Three-spin clusters in a Heisenberg magnet on an open ladder of three rungs

Site i has spin sᵢ and spin vector Sᵢ (ħ = 1). Enclose the lowest eigenvalue E₀ of
  (a) H = −S₁·S₂ − S₁·S₃ + 4S₂·S₄ + 4S₃·S₄ − S₃·S₅ + 4S₄·S₆ − S₅·S₆, with all spins 1/2
  (b) H = 2S₁·S₂ + S₁·S₃ + S₂·S₄ + 2S₃·S₄ + S₃·S₅ + S₄·S₆ + 2S₅·S₆, with all spins 1/2
  (c) H = S₁·S₂ + 2S₁·S₃ + 2S₂·S₄ + 2S₃·S₄ + 2S₃·S₅ + 2S₄·S₆ + S₅·S₆, with all spins 1/2

Bounds are rounded outwards (lower ones down, upper ones up). Percentages come from the rounded numbers as printed.

(a) Giving each term its own lowest eigenvalue, E₀ ≥ −10. On the doublets of three spins ½, the swaps 2Sᵢ·Sⱼ + ½ act as reflections in mirrors 60° apart. So a cluster with couplings u, v, w has the levels −(u + v + w)/4 ± R/2, with R² = u² + v² + w² − uv − uw − vw, and a quartet at (u + v + w)/4. Split H into these parts:
  −S₁·S₂ ≥ −1/4
  −S₁·S₃ ≥ −1/4
  −S₃·S₅ ≥ −1/4
  −S₅·S₆ ≥ −1/4
  2S₂·S₄ + 2S₃·S₄ has R² = 4 + 4 − 4 = 4, minimum −2
  2S₂·S₄ + 2S₄·S₆ has R² = 4, minimum −2
  2S₃·S₄ + 2S₄·S₆ has R² = 4, minimum −2
The shared terms add up: 2 + 2 = 4 for S₂·S₄, S₃·S₄, S₄·S₆. So E₀ ≥ −7.

For an upper bound, take the state with
  S₄ and S₂ + S₃ + S₆ (spin 3/2) coupled to spin 1 up, with scalar product −5/4 and ⟨S₂ᶻ⟩ = ⟨S₃ᶻ⟩ = ⟨S₆ᶻ⟩ = 5/12, ⟨S₄ᶻ⟩ = −1/4
  S₁ᶻ = S₅ᶻ = 1/2
In a group of sites at its largest spin p, Sᵢ acts as sᵢ/p times the group's spin, and an inner bond gives sᵢsⱼ. The moments follow from a rule: if spins p and q are coupled to total spin S with Sᶻ = S, the first has the mean z component [S(S+1) + p(p+1) − q(q+1)]/(2S + 2). A bond between separate factors of the state gives ⟨Sᵢᶻ⟩⟨Sⱼᶻ⟩. This gives ⟨H⟩ = −(1/2)·(5/12) − (1/2)·(5/12) + 4·(−5/12) + 4·(−5/12) − (5/12)·(1/2) + 4·(−5/12) − (1/2)·(5/12) = −35/6 ≤ −5.8333.

Hence −7 ≤ E₀ ≤ −5.8333, a gap of 20% of the trial energy's depth below the spectrum's mean (at 0). Numerically (uncertified) E₀ ≈ −5.8615, so the lower bound has 98% of the slack.

(b) Term by term, E₀ ≥ −15/2. Split H into these parts:
  (1/2)S₁·S₂ + (1/3)S₁·S₃ has R² = 1/4 + 1/9 − 1/6 = 7/36, minimum −5/24 − √7/12
  (3/2)S₁·S₂ + S₂·S₄ has R² = 9/4 + 1 − 3/2 = 7/4, minimum −5/8 − √7/4
  (2/3)S₁·S₃ + S₃·S₄ has R² = 4/9 + 1 − 2/3 = 7/9, minimum −5/12 − √7/6
  S₃·S₄ + (2/3)S₄·S₆ has R² = 1 + 4/9 − 2/3 = 7/9, minimum −5/12 − √7/6
  S₃·S₅ + (3/2)S₅·S₆ has R² = 1 + 9/4 − 3/2 = 7/4, minimum −5/8 − √7/4
  (1/3)S₄·S₆ + (1/2)S₅·S₆ has R² = 1/9 + 1/4 − 1/6 = 7/36, minimum −5/24 − √7/12
Here 1/2 + 3/2 = 2 for S₁·S₂; 1/3 + 2/3 = 1 for S₁·S₃; 1 + 1 = 2 for S₃·S₄; 2/3 + 1/3 = 1 for S₄·S₆; 3/2 + 1/2 = 2 for S₅·S₆. So E₀ ≥ −5/2 − √7 ≥ −5.1458.

For an upper bound, take 5a + 2b + 2c, where a = (1,2)(3,4)(5,6), b = (1,2)(3,5)(4,6), c = (1,3)(2,4)(5,6) are products of singlets (↑↓ − ↓↑)/√2. Between two of them, Sᵢ·Sⱼ is −3/4 or 3/4 times the overlap if their bonds link i to j in an odd or even number of steps, and otherwise 0. So
  ⟨a|H|a⟩ = (3/4)(−2 − 2 − 2) = −9/2
  ⟨a|b⟩ = 1/2, ⟨a|H|b⟩ = (3/8)(−2 − 2 − 1 − 1 − 2) = −3
  ⟨a|c⟩ = 1/2, ⟨a|H|c⟩ = (3/8)(−2 − 1 − 1 − 2 − 2) = −3
  ⟨b|H|b⟩ = (3/4)(−2 − 1 − 1) = −3
  ⟨b|c⟩ = 1/4, ⟨b|H|c⟩ = (3/16)(−2 − 1 − 1 − 2 − 1 − 1 − 2) = −15/8
  ⟨c|H|c⟩ = (3/4)(−1 − 1 − 2) = −3
and ⟨H⟩ = [25·(−9/2) + 20·(−3) + 20·(−3) + 4·(−3) + 8·(−15/8) + 4·(−3)]/[25 + 20·(1/2) + 20·(1/2) + 4 + 8·(1/4) + 4] = −543/110 ≤ −4.9363.

Hence −5.1458 ≤ E₀ ≤ −4.9363, a gap of 4.2% of the trial energy's depth below the spectrum's mean (at 0). Numerically E₀ ≈ −4.9495, so the lower bound has 94% of the slack.

(c) Term by term, E₀ ≥ −9. Split H into these parts:
  S₁·S₂ + S₂·S₄ has R² = 1 + 1 − 1 = 1, minimum −1
  2S₁·S₃ + 2S₃·S₅ has R² = 4 + 4 − 4 = 4, minimum −2
  S₂·S₄ + S₃·S₄ has R² = 1, minimum −1
  S₃·S₄ + S₄·S₆ has R² = 1, minimum −1
  S₄·S₆ + S₅·S₆ has R² = 1, minimum −1
Here 1 + 1 = 2 for S₂·S₄, S₃·S₄, S₄·S₆. So E₀ ≥ −6.

For an upper bound, take 2a + 2b − c, where a = (1,2)(3,5)(4,6), b = (1,3)(2,4)(5,6), c = (1,6)(2,5)(3,4). So
  ⟨a|H|a⟩ = (3/4)(−1 − 2 − 2) = −15/4
  ⟨a|b⟩ = 1/4, ⟨a|H|b⟩ = (3/16)(−1 − 2 − 2 − 2 − 2 − 2 − 1) = −9/4
  ⟨a|c⟩ = −1/4, ⟨a|H|c⟩ = (−3/16)(−1 − 2 − 2 − 2 − 2 − 2 − 1) = 9/4
  ⟨b|H|b⟩ = (3/4)(−2 − 2 − 1) = −15/4
  ⟨b|c⟩ = −1/4, ⟨b|H|c⟩ = (−3/16)(−1 − 2 − 2 − 2 − 2 − 2 − 1) = 9/4
  ⟨c|H|c⟩ = (3/4)(−2) = −3/2
and ⟨H⟩ = [4·(−15/4) + 8·(−9/4) − 4·(9/4) + 4·(−15/4) − 4·(9/4) − 3/2]/[4 + 8·(1/4) − 4·(−1/4) + 4 − 4·(−1/4) + 1] = −135/26 ≤ −5.1923.

Hence −6 ≤ E₀ ≤ −5.1923, a gap of 16% of the trial energy's depth below the spectrum's mean (at 0). Numerically E₀ ≈ −5.2015, so the lower bound has 99% of the slack.